Bazley against Temple for masses 3/2, 1 and 20 and charges −3/4, −1 and 20

In the 3D continuum (ħ = 1), three particles with masses 3/2, 1 and 20 and charges −3/4, −1 and 20 have
H = p₁²/3 + p₂²/2 + p₃²/40 + 3/(4r₁₂) − 15/r₁₃ − 20/r₂₃.
E is the bottom of the spectrum at zero total momentum.

Final and intermediate bounds are rounded outwards (lower ones down, upper ones up), with the masses around a fixed centre rounded up. Gaps come from the printed bounds.

1. Bazley's projection. Since p₃² = (p₁ + p₂)² = p₁²/10 − p₂²/9 + (10/9)(0.9p₁ + p₂)², the kinetic energy is at least that of masses 1.49 and 1.01 around a fixed centre. Without 3/(4r₁₂) the ground state is exp(−22.35r₁₃ − 20.2r₂₃), at −1341/8 − 202 = −2957/8, and the next level is 4023/32 higher. That alone gives E ≥ −369.625. The bare ground state has ⟨r₁₂⟩ = 3/44.7 + 3/40.4 − (3·22.35² + 7·22.35·20.2 + 3·20.2²)/(2·42.55³) ≤ 0.1032, so by Cauchy–Schwarz 3/(4r₁₂) is at least (3/4)/0.1032 times its projector. That lifts this one state and leaves the next level where it is.
E ≥ −2957/8 + min((3/4)/0.1032, 4023/32) ≥ −362.358. It also shows that H's second level is at least −243.907.

2. Unscreened exponents. For ψ = exp(−20.9r₁₃ − 19r₂₃),
Hψ/ψ = −4152583/12000 − 13/(600r₁₃) − 0.05/r₂₃ + 3/(4r₁₂) − 19.855·cos θ, with θ the angle at 3.
1/r₁₃ has mean and standard deviation 20.9, and 1/r₂₃ has 19; cos θ has mean 0 and variance 1/3. These are independent. Particle 2's cloud has the potential 1/r − (19 + 1/r)e^(−38r), and ⟨1/r₁₂²⟩ = ∫k dk/((1 + k²/1747.24)(1 + k²/1444))².
⟨1/r₁₂⟩ = 20.9·19·(20.9² + 3·20.9·19 + 19²)/39.9³ ≈ 12.43483
⟨1/r₁₂²⟩ = 2·397.1²·797.81/75.81² − 8·397.1⁴·ln(20.9/19)/75.81³ ≈ 264.0132, so Var(1/r₁₂) ≈ 109.39
⟨1/(r₁₂r₁₃)⟩ = 20.9²·19·58.9/39.9² ≈ 307.0546, so their covariance is about 47.167
⟨1/(r₁₂r₂₃)⟩ = 19²·20.9·60.8/39.9² ≈ 288.1451, so their covariance is about 51.883
⟨cos θ/r₁₂⟩ = 397.1²/39.9³ ≈ 2.4825
H's mean is −4152583/12000 − (13/600)·20.9 − 0.05·19 + (3/4)·12.43483, between −338.126 and −338.125, so E ≤ −338.125. Its variance, about ((13/600)·20.9)² + (0.05·19)² + 19.855²/3 + (9/16)·109.39 − 0.0325·47.167 − 0.075·51.883 − 29.7825·2.4825, is at most 114.7.
Temple's inequality, mean − variance/(second level − mean), gives E ≥ −338.126 − 114.7/(338.125 − 243.907) ≥ −339.344.

3. Screened exponents. For ψ = exp(−20.6r₁₃ − 18.8r₂₃),
Hψ/ψ = −202571/600 − 71/(300r₁₃) − 0.26/r₂₃ + 3/(4r₁₂) − 19.364·cos θ.
1/r₁₃ has mean and standard deviation 20.6, and 1/r₂₃ has 18.8.
⟨1/r₁₂⟩ = 20.6·18.8·(20.6² + 3·20.6·18.8 + 18.8²)/39.4³ ≈ 12.28167
⟨1/r₁₂²⟩ = 2·387.28²·777.8/70.92² − 8·387.28⁴·ln(20.6/18.8)/70.92³ ≈ 257.5402, so Var(1/r₁₂) ≈ 106.70
⟨1/(r₁₂r₁₃)⟩ = 20.6²·18.8·58.2/39.4² ≈ 299.1044, so their covariance is about 46.102
⟨1/(r₁₂r₂₃)⟩ = 18.8²·20.6·60/39.4² ≈ 281.4114, so their covariance is about 50.516
⟨cos θ/r₁₂⟩ = 387.28²/39.4³ ≈ 2.4522
H's mean is −202571/600 − (71/300)·20.6 − 0.26·18.8 + (3/4)·12.28167, between −338.171 and −338.170, so E ≤ −338.170. Its variance, about ((71/300)·20.6)² + (0.26·18.8)² + 19.364²/3 + (9/16)·106.70 − 0.355·46.102 − 0.39·50.516 − 29.046·2.4522, is at most 125.4.
Temple's inequality gives E ≥ −338.171 − 125.4/(338.170 − 243.907) ≥ −339.502.

Result: −339.344 ≤ E ≤ −338.170. Relative to the trial state's total binding, 338.170, the gaps are 9.3% (no repulsion), 7.2% (Bazley), 0.35% (Temple, unscreened exponents) and 0.39% (Temple, screened exponents). A large basis gives −338.324 (uncertified), 1.02 above the lower bound and 0.154 below the upper. By Eckart's inequality, the ground state's weight in exp(−20.6r₁₃ − 18.8r₂₃) is at least (338.170 − 243.907)/(339.344 − 243.907) ≥ 0.987.

Second case. Three particles with masses 3/2, 1 and 20 and charges −3/2, −1 and 20 have
H = p₁²/3 + p₂²/2 + p₃²/40 + 3/(2r₁₂) − 30/r₁₃ − 20/r₂₃.

1. Bazley's projection. Since p₃² = (p₁ + p₂)² = p₁²/2 − p₂² + 2((1/2)p₁ + p₂)², the kinetic energy is at least that of masses 1.45 and 1.06 around a fixed centre. Without 3/(2r₁₂) the ground state is exp(−87r₁₃/2 − 21.2r₂₃), at −1305/2 − 212 = −1729/2, and the next level is 159 higher. That alone gives E ≥ −864.5. The bare ground state has ⟨r₁₂⟩ = 3/87 + 3/42.4 − (3·(87/2)² + 7·(87/2)·21.2 + 3·21.2²)/(2·64.7³) ≤ 0.08036, so by Cauchy–Schwarz 3/(2r₁₂) is at least (3/2)/0.08036 times its projector.
E ≥ −1729/2 + min((3/2)/0.08036, 159) ≥ −845.84. It also shows that H's second level is at least −705.5.

2. Unscreened exponents. For ψ = exp(−41.9r₁₃ − 19r₂₃),
Hψ/ψ = −9823423/12000 + 17/(600r₁₃) − 0.05/r₂₃ + 3/(2r₁₂) − 39.805·cos θ, with θ the angle at 3.
1/r₁₃ has mean and standard deviation 41.9, and 1/r₂₃ has 19; cos θ has mean 0 and variance 1/3. These are independent. Particle 2's cloud has the potential 1/r − (19 + 1/r)e^(−38r), and ⟨1/r₁₂²⟩ = ∫k dk/((1 + k²/7022.44)(1 + k²/1444))².
⟨1/r₁₂⟩ = 41.9·19·(41.9² + 3·41.9·19 + 19²)/60.9³ ≈ 15.878222
⟨1/r₁₂²⟩ = 2·796.1²·2116.61/1394.61² − 8·796.1⁴·ln(41.9/19)/1394.61³ ≈ 442.52995, so Var(1/r₁₂) ≈ 190.412
⟨1/(r₁₂r₁₃)⟩ = 41.9²·19·79.9/60.9² ≈ 718.61097, so their covariance is about 53.3135
⟨1/(r₁₂r₂₃)⟩ = 19²·41.9·102.8/60.9² ≈ 419.25645, so their covariance is about 117.570
⟨cos θ/r₁₂⟩ = 796.1²/60.9³ ≈ 2.80597
H's mean is −9823423/12000 + (17/600)·41.9 − 0.05·19 + (3/2)·15.878222, between −794.57 and −794.56, so E ≤ −794.56. Its variance, about ((17/600)·41.9)² + (0.05·19)² + 39.805²/3 + (9/4)·190.412 + 0.085·53.3135 − 0.15·117.570 − 119.415·2.80597, is at most 610.8.
Temple's inequality, mean − variance/(second level − mean), gives E ≥ −794.57 − 610.8/(794.56 − 705.5) ≥ −801.43.

3. Screened exponents. For ψ = exp(−41.7r₁₃ − 18r₂₃),
Hψ/ψ = −793.20225 − 0.115/r₁₃ − 1.1/r₂₃ + 3/(2r₁₂) − 37.53·cos θ.
1/r₁₃ has mean and standard deviation 41.7, and 1/r₂₃ has 18.
⟨1/r₁₂⟩ = 41.7·18·(41.7² + 3·41.7·18 + 18²)/59.7³ ≈ 15.22072
⟨1/r₁₂²⟩ = 2·750.6²·2062.89/1414.89² − 8·750.6⁴·ln(41.7/18)/1414.89³ ≈ 407.9357, so Var(1/r₁₂) ≈ 176.27
⟨1/(r₁₂r₁₃)⟩ = 41.7²·18·77.7/59.7² ≈ 682.3654, so their covariance is about 47.661
⟨1/(r₁₂r₂₃)⟩ = 18²·41.7·101.4/59.7² ≈ 384.3885, so their covariance is about 110.42
⟨cos θ/r₁₂⟩ = 750.6²/59.7³ ≈ 2.6479
H's mean is −793.20225 − 0.115·41.7 − 1.1·18 + (3/2)·15.22072, between −794.97 and −794.96, so E ≤ −794.96. Its variance, about (0.115·41.7)² + (1.1·18)² + 37.53²/3 + (9/4)·176.27 − 0.345·47.661 − 3.3·110.42 − 112.59·2.6479, is at most 602.2.
Temple's inequality gives E ≥ −794.97 − 602.2/(794.96 − 705.5) ≥ −801.71.

4. Retuned exponents, aimed at Temple's bound. For ψ = exp(−41.8r₁₃ − 18.6r₂₃),
Hψ/ψ = −242317/300 − 13/(300r₁₃) − 0.47/r₂₃ + 3/(2r₁₂) − 38.874·cos θ.
1/r₁₃ has mean and standard deviation 41.8, and 1/r₂₃ has 18.6.
⟨1/r₁₂⟩ = 41.8·18.6·(41.8² + 3·41.8·18.6 + 18.6²)/60.4³ ≈ 15.61545
⟨1/r₁₂²⟩ = 2·777.48²·2093.2/1401.28² − 8·777.48⁴·ln(41.8/18.6)/1401.28³ ≈ 428.5213, so Var(1/r₁₂) ≈ 184.68
⟨1/(r₁₂r₁₃)⟩ = 41.8²·18.6·79/60.4² ≈ 703.7505, so their covariance is about 51.025
⟨1/(r₁₂r₂₃)⟩ = 18.6²·41.8·102.2/60.4² ≈ 405.1158, so their covariance is about 114.67
⟨cos θ/r₁₂⟩ = 777.48²/60.4³ ≈ 2.7433
H's mean is −242317/300 − (13/300)·41.8 − 0.47·18.6 + (3/2)·15.61545, between −794.86 and −794.85, so E ≤ −794.85. Its variance, about ((13/300)·41.8)² + (0.47·18.6)² + 38.874²/3 + (9/4)·184.68 − 0.13·51.025 − 1.41·114.67 − 116.622·2.7433, is at most 510.8.
Temple's inequality gives E ≥ −794.86 − 510.8/(794.85 − 705.5) ≥ −800.58.

Result: −800.58 ≤ E ≤ −794.96. Relative to the trial state's total binding, 794.96, the gaps are 8.7% (no repulsion), 6.4% (Bazley), 0.81% (Temple, unscreened exponents), 0.85% (Temple, screened exponents) and 0.71% (Temple, retuned exponents). A large basis gives −795.23 (uncertified). By Eckart's inequality, the ground state's weight in exp(−41.7r₁₃ − 18r₂₃) is at least (794.96 − 705.5)/(800.58 − 705.5) ≥ 0.940.